Ground-state bootstrap of a triangle of quartic oscillators with a tail

On the whole of ℝ⁴, with ħ = 1, H = ½(p_x² + p_y² + p_z² + p_w²) + V and
  V = (x² + y² + z² + w²) + (x⁴ + y⁴ + z⁴ + w⁴) + 0.25(xz + yz + zw) + x²y².
Bound the ground energy E₀ on both sides.

Bounds, including derived ones, are rounded outwards (lower ones down, upper ones up). Widths, growth factors and percentages come from the printed numbers, and keep two significant digits.

Expanded, V = x⁴ + x²y² + y⁴ + z⁴ + w⁴ + x² + 0.25xz + y² + 0.25yz + z² + 0.25zw + w². The ground state is invariant under (x, y, z, w) → (−x, −y, −z, −w) and (x, y) → (y, x). The partial derivatives of V are
  V_x = 4x³ + 2xy² + 2x + 0.25z
  V_y = 2x²y + 4y³ + 2y + 0.25z
  V_z = 4z³ + 0.25x + 0.25y + 2z + 0.25w
  V_w = 4w³ + 0.25z + 2w
Stationarity, ⟨[H, O]⟩ = 0, gives
  O = xp_x: ⟨p_x²⟩ = 4⟨x⁴⟩ + 2⟨x²y²⟩ + 2⟨x²⟩ + 0.25⟨xz⟩
  O = zp_z: ⟨p_z²⟩ = 4⟨z⁴⟩ + 0.25⟨xz⟩ + 0.25⟨yz⟩ + 2⟨z²⟩ + 0.25⟨zw⟩
  O = wp_w: ⟨p_w²⟩ = 4⟨w⁴⟩ + 0.25⟨zw⟩ + 2⟨w²⟩
  O = xp_z − zp_x: −4⟨x³z⟩ − 2⟨xy²z⟩ + 4⟨xz³⟩ + 0.25⟨x²⟩ + 0.25⟨xy⟩ + 0.25⟨xw⟩ − 0.25⟨z²⟩ = 0
  O = xp_w − wp_x: −4⟨x³w⟩ − 2⟨xy²w⟩ + 4⟨xw³⟩ + 0.25⟨xz⟩ − 0.25⟨zw⟩ = 0
  O = yp_z − zp_y: −2⟨x²yz⟩ − 4⟨y³z⟩ + 4⟨yz³⟩ + 0.25⟨xy⟩ + 0.25⟨y²⟩ + 0.25⟨yw⟩ − 0.25⟨z²⟩ = 0
So E₀ = ⟨ε⟩, with ε = 3x⁴ + 3x²y² + 3y⁴ + 3z⁴ + 3w⁴ + 2x² + 0.5xz + 2y² + 0.5yz + 2z² + 0.5zw + 2w².

Every state has ⟨O†O⟩ ≥ 0, and the ground state also has ⟨O†[H, O]⟩ ≥ 0, as O cannot lower its energy. For O = ∂_x + W, with a polynomial W, these are ⟨P⟩ ≥ 0 and ⟨N⟩ ≥ 0, where
  P = xV_x + W² − W_x, N = ½V_xx − 2WV_x + 0.5|∇W|², and likewise in the other variables.

From below:
  O = ∂_x + 1.9x + 0.1z: P₁ = 4x⁴ + 2x²y² + 5.61x² + 0.63xz + 0.01z² − 1.9
  O = ∂_y + 1.9y + 0.1z: P₂ = 2x²y² + 4y⁴ + 5.61y² + 0.63yz + 0.01z² − 1.9
  O = ∂_z + 0.1x + 0.1y + 1.8z + 0.1w: P₃ = 4z⁴ + 0.01x² + 0.02xy + 0.61xz + 0.02xw + 0.01y² + 0.61yz + 0.02yw + 5.24z² + 0.61zw + 0.01w² − 1.8
  O = ∂_w + 0.1z + 1.8w: P₄ = 4w⁴ + 0.01z² + 0.61zw + 5.24w² − 1.8
  ε − 0.5P₁ − 0.5P₂ − 0.5P₃ − 0.5P₄ = x⁴ + x²y² + y⁴ + z⁴ + w⁴ − 0.81x² − 0.01xy − 0.12xz − 0.01xw − 0.81y² − 0.12yz − 0.01yw − 0.635z² − 0.11zw − 0.625w² + 3.7
This is 3.15 plus a sum of squares, whose exact Gram matrix has size 11.
Hence E₀ ≥ 3.15.

From above:
  O = ∂_x + 2.6x: N₅ = −20.8x⁴ − 10.4x²y² − 4.4x² − 1.3xz + y² + 4.38
  O = ∂_y + 2.6y: N₆ = −10.4x²y² − 20.8y⁴ + x² − 4.4y² − 1.3yz + 4.38
  O = ∂_z + 2.5z: N₇ = −20z⁴ − 1.25xz − 1.25yz − 4z² − 1.25zw + 4.125
  O = ∂_w + 2.5w: N₈ = −20w⁴ − 1.25zw − 4w² + 4.125
  −ε − 0.2N₅ − 0.2N₆ − 0.2N₇ − 0.2N₈ = 1.16x⁴ + 1.16x²y² + 1.16y⁴ + z⁴ + w⁴ − 1.32x² + 0.01xz − 1.32y² + 0.01yz − 1.2z² − 1.2w² − 3.402
This equals −4.66 + vᵀGv, where the positive pivots of G's Gaussian elimination show that it is a sum of squares:
  v = (w², z², yz, y², xz, x², 1), G = [1, 0, 0, 0, 0, 0, −0.6; 0, 1, 0, −0.01, 0, −0.01, −0.6; 0, 0, 0.02, 0, 0, 0, 0.005; 0, −0.01, 0, 1.16, 0, 0.58, −0.66; 0, 0, 0, 0, 0.02, 0, 0.005; 0, −0.01, 0, 0.58, 0, 1.16, −0.66; −0.6, −0.6, 0.005, −0.66, 0.005, −0.66, 1.258], pivots ≈ 1.0, 1.0, 0.020, 1.2, 0.020, 0.87, 0.026
Hence E₀ ≤ 4.66.

Give weight 1 to x, y, z and w and weight 2 to each momentum. Both conditions, for all O up to a total weight, and stationarity, for products of two such O, form a semidefinite program in the moments. Its least and greatest ⟨H⟩ bound E₀, and its duals are checked exactly. The width between the bounds is relative to the zero-point energy, E₀ − min V ≈ 3.75.

constraints | free moments | lower | upper | width | seconds
⟨V⟩ with position moments only | 29 | −0.0001 | none | — | 0.04
weight 2, without ⟨O†[H, O]⟩ ≥ 0 | 26 | 3.28 | none | — | 0.04
weight 2 (19 operators) | 26 | 3.28 | 4.51 | 0.33 | 0.08
weight 3 (55 operators) | 88 | 3.7520 | 3.790 | 0.010 | 0.7
weight 4 (140 operators) | 228 | 3.7544083 | 3.75475 | 9.1×10⁻⁵ | 17

Trial states give E₀ ≤ 3.7576 (Hartree product) and E₀ ≤ 3.7544160 (15 oscillator states a variable). The bootstrap's upper bound passes the first at weight 4.

With constraints left out at weight 3, each bound's distance from the opposite end of the best interval, [3.7544083, 3.7544160], grows by the factor in brackets:

restriction | lower | upper
momenta appear in no product | 3.7458 (×3.6) | 4.50 (×21)
no O above weight 2 mixes variables | 3.741 (×5.6) | 3.799 (×1.3)
no O above weight 2 mixes three variables | 3.7520 (×1.0) | 3.790 (×1.0)
⟨O†[H, O]⟩ ≥ 0 only to weight 2, stationarity kept | 3.28 (×200) | 4.51 (×21)
no O of weight 3 acts on w | 3.63 (×51) | 3.99 (×6.6)

The same constraints bound other means. The further columns are uncertified.

mean of | certified at weight 3 | a loose optimum at weight 2, without ⟨O†[H, O]⟩ ≥ 0 | Hartree product state
x² | [0.2215, 0.2261] | 0.2645 | 0.22
z² | [0.2298, 0.2354] | 0.28 | 0.23
w² | [0.2295, 0.2349] | 0.28 | 0.23
xy | [−0.0020, 0.0024] | 0.00054 | 0 within 10⁻⁴
zw | [−0.0085, −0.0041] | −0.011 | 0 within 10⁻⁴
yw | [−0.0014, 0.0019] | 0.00061 | 0 within 10⁻⁴
x⁴ | [0.1420, 0.1474] | 0.06998 | 0.14
p_x² | [1.118, 1.132] | 0.95 | 1.12

The loose optimum has ⟨x⁴⟩/⟨x²⟩² = 1.00, as if |x| took a single value, while the true ratio is in [2.77, 3.01]. A Gaussian with variances 0.22, 0.22, 0.23 and 0.23 gives E₀ ≤ 3.7796, above the best upper bound by 0.67% of the zero-point energy. The harmonic approximation min V + ½Σω, with min V ≈ 0 and ω ≈ 1.25, 1.41, 1.41, 1.56, gives 2.815, which is provably too low.